One electron on the bare nuclei of C₄H₄O₂ (SMILES C#CCC(=O)O)

The 10 nuclei of C₄H₄O₂ are fixed by this idealized Z-matrix, in bohr and degrees:
C1
C2 C1 2.25
C3 C2 2.8 C1 180
C4 C3 2.85 C2 113
O5 C4 2.3 C3 126 C2 −120
O6 C4 2.55 C3 114 C2 65
H7 C1 2 C2 180
H8 C3 2.05 C2 111 C4 120
H9 C3 2.05 C2 110 C4 −120
H10 O6 1.85 C4 104 C3 180
One nonrelativistic electron in ℝ³ has H = −½Δ − Σ Zᵢ/rᵢ in atomic units. We enclose the deepest levels of this ion, C₄H₄O₂⁴³⁺.

Bounds are rounded outwards (lower ones down, upper ones up). Percentages come from the printed numbers.

Near a nucleus Z, the other 9 attract by Φ + U₁ + U₂ + …, where the multipole Uₗ has the angular mean square (Mₗrˡ)²/(2l+1), so M₁ is the field. Its 1s level should be near e = −Z²/2 − Φ. Distances are shown rounded, but all sums use them unrounded.
C1: Φ = 6/2.25 + 6/5.05 + 6/6.70 + 8/8.48 + 8/7.23 + 1/2 + 1/6.09 + 1/6.07 + 1/8.76 ≈ 7.744, so e ≈ −25.744. The fields, 1.2 from C2, 0.25 from H7, 0.24 from C3, 0.15 from O6 and 5 more, combine to M₁ = 1.58; M₂ = 0.741 and M₃ = 0.184.
C2: Φ = 6/2.25 + 6/2.8 + 6/4.71 + 8/6.55 + 8/5.64 + 1/4.25 + 1/4.02 + 1/3.996 + 1/7.25 ≈ 9.594, so e ≈ −27.594. The fields, 1.2 from C1, 0.77 from C3, 0.27 from C4, 0.25 from O6 and 5 more, combine to M₁ = 0.449; M₂ = 0.885 and M₃ = 0.138.
C3: Φ = 6/5.05 + 6/2.8 + 6/2.85 + 8/4.60 + 8/4.53 + 1/7.05 + 2×1/2.05 + 1/6.05 ≈ 10.225, so e ≈ −28.225. The fields, 0.77 from C2, 0.74 from C4, 0.39 from O6, 0.38 from O5 and 5 more, combine to M₁ = 1.15; M₂ = 0.284 and M₃ = 0.248.
C4: Φ = 6/6.70 + 6/4.71 + 6/2.85 + 8/2.3 + 8/2.55 + 1/8.57 + 1/3.96 + 1/3.98 + 1/3.49 ≈ 11.797, so e ≈ −29.797. The fields, 1.5 from O5, 1.2 from O6, 0.74 from C3, 0.27 from C2 and 5 more, combine to M₁ = 0.294; M₂ = 0.787 and M₃ = 0.461.
O5: Φ = 6/8.48 + 6/6.55 + 6/4.60 + 6/2.3 + 8/4.20 + 1/10.3 + 1/5.81 + 1/4.82 + 1/4.15 ≈ 8.161, so e ≈ −40.161. The fields, 1.1 from C4, 0.45 from O6, 0.28 from C3, 0.14 from C2 and 5 more, combine to M₁ = 2.05; M₂ = 0.619 and M₃ = 0.226.
O6: Φ = 6/7.23 + 6/5.64 + 6/4.53 + 6/2.55 + 8/4.20 + 1/8.88 + 1/4.94 + 1/6.21 + 1/1.85 ≈ 8.493, so e ≈ −40.493. The fields, 0.92 from C4, 0.45 from O5, 0.29 from H10, 0.29 from C3 and 5 more, combine to M₁ = 1.70; M₂ = 0.447 and M₃ = 0.192.

Cutting space into disjoint balls and their exterior, with Neumann conditions, lowers every level. For a nucleus alone in a ball of radius d, the slopes of hydrogen's regular s and p solutions at Zd give floors, in units of Z²: O (d = 0.9) has its first two levels above −0.501×64 and −0.167×64; C (d = 0.8) has its first two levels above −0.509×36 and −0.193×36; H (d = 0.6) has no level under −2.557. In C4's ball the others attract by at most Σ Z/(distance − 0.8) ≈ 6/5.90 + 6/3.91 + 6/2.05 + 8/1.5 + 8/1.75 + 1/7.77 + 1/3.16 + 1/3.18 + 1/2.69, which rounds up to 16.6. The exterior's potential is harmonic, so it is lowest on some ball's surface. For each ball, here are that attraction, the floors under its first two levels, and the floor under the potential on its surface.
ball | others | first | second | surface
C1 | 10.2 | −28.6 | −17.2 | −17.7
C2 | 12.8 | −31.2 | −19.8 | −20.3
C3 | 13.6 | −32.0 | −20.6 | −21.1
C4 | 16.6 | −35.0 | −23.6 | −24.1
O5 | 11.1 | −43.2 | −21.8 | −20.0
O6 | 11.6 | −43.7 | −22.3 | −20.5
H10 (the worst H) | 13.9 | −16.5 | – | −15.6
So at most 6 levels lie under ρ = −24.1, set by C4's surface, and the ground energy is at least −43.7, against −968 for the united atom.

With that count, Temple's lower bound lies about σ²/(−24.1 − e) under the energy of a trial function with variance σ². A plain 1s has σ² ≈ M₁²/Z² + 9M₂²/2Z⁴ + 45M₃²/Z⁶. The factor 1 + Σ Uₗ(1/(lZ²) + r/((l+1)Z)), over l ≤ L, cancels those multipoles and gains about 9M₁²/4Z⁴ + 15M₂²/2Z⁶ + 525M₃²/8Z⁸.
C1: σ² ≈ 1.58²/36 + 0.741²/288 + 0.184²/1037 ≈ 0.071, and with every remainder bounded it is at most 0.073, costing 0.073/1.64 = 0.045. Polarizing gains 0.0043 + 8.8×10⁻⁵ + 1.3×10⁻⁶, and leaves σ² ≤ 0.0030, 0.00033, 0.00025 for L = 1, 2, 3.
C2: σ² ≈ 0.449²/36 + 0.885²/288 + 0.138²/1037 ≈ 0.0083, and with every remainder bounded it is at most 0.0086, costing 0.0086/3.49 = 0.0025. Polarizing gains 0.00035 + 0.00013 + 7.4×10⁻⁷, and leaves σ² ≤ 0.0029, 4.8×10⁻⁵, 2.9×10⁻⁵ for L = 1, 2, 3.
C3: σ² ≈ 1.15²/36 + 0.284²/288 + 0.248²/1037 ≈ 0.037, and with every remainder bounded it is at most 0.038, costing 0.038/4.13 = 0.0092. Polarizing gains 0.0023 + 1.3×10⁻⁵ + 2.4×10⁻⁶, and leaves σ² ≤ 0.00044, 0.00014, 5.8×10⁻⁵ for L = 1, 2, 3.
C4: σ² ≈ 0.294²/36 + 0.787²/288 + 0.461²/1037 ≈ 0.0048, and with every remainder bounded it is at most 0.0050, costing 0.0050/5.70 = 0.00088. Polarizing gains 0.00015 + 0.00010 + 8.3×10⁻⁶, and leaves σ² ≤ 0.0026, 0.00028, 3.1×10⁻⁵ for L = 1, 2, 3.
O5: σ² ≈ 2.05²/64 + 0.619²/910 + 0.226²/5825 ≈ 0.066, and with every remainder bounded it is at most 0.066, costing 0.066/16.1 = 0.0041. Polarizing gains 0.0023 + 1.1×10⁻⁵ + 2.0×10⁻⁷, and leaves σ² ≤ 0.00065, 5.7×10⁻⁵, 4.3×10⁻⁵ for L = 1, 2, 3.
O6: σ² ≈ 1.70²/64 + 0.447²/910 + 0.192²/5825 ≈ 0.045, and with every remainder bounded it is at most 0.046, costing 0.046/16.4 = 0.0028. Polarizing gains 0.0016 + 5.7×10⁻⁶ + 1.4×10⁻⁷, and leaves σ² ≤ 0.00033, 2.9×10⁻⁵, 2.1×10⁻⁵ for L = 1, 2, 3.

Lehmann's method treats the 6 functions together: if (H−λ)(H−ρ) is negative on the span of m of them, m levels lie between λ and ρ. Terms between sites are bounded by Cauchy–Schwarz. This and Ritz's upper bounds take 0.7 s of interval arithmetic. The table has each level's enclosure without polarization, its widths before rounding as L grows, and the best enclosure.
level | near | L=0 | widths at L=1, 2, 3 | best | width/Φ
1 | O6 | [−40.4960, −40.4931] | 2×10⁻⁵, 2×10⁻⁶, 1×10⁻⁶ | [−40.494747, −40.494745] | 2×10⁻⁵%
2 | O5 | [−40.1655, −40.1613] | 4×10⁻⁵, 3×10⁻⁶, 2×10⁻⁶ | [−40.163675, −40.163672] | 4×10⁻⁵%
3 | C4 | [−29.79740, −29.79652] | 0.0004, 5×10⁻⁵, 7×10⁻⁶ | [−29.796787, −29.796779] | 7×10⁻⁵%
4 | C3 | [−28.2343, −28.2250] | 0.0001, 3×10⁻⁵, 1×10⁻⁵ | [−28.22743, −28.22741] | 0.0002%
5 | C2 | [−27.5969, −27.5944] | 0.0008, 2×10⁻⁵, 1×10⁻⁵ | [−27.59492, −27.59490] | 0.0002%
6 | C1 | [−25.789, −25.744] | 0.002, 0.0002, 0.0001 | [−25.7491, −25.7488] | 0.004%

The O levels spread over at least 0.331, from O6 up to O5. The C levels spread over at least 4.04, from C4 up to C1. To more digits C1's e is in [−25.7443788, −25.7443787], so level 6 lies between 0.00442 and 0.00473 below it. The balls' −43.7 was 7.9% too low.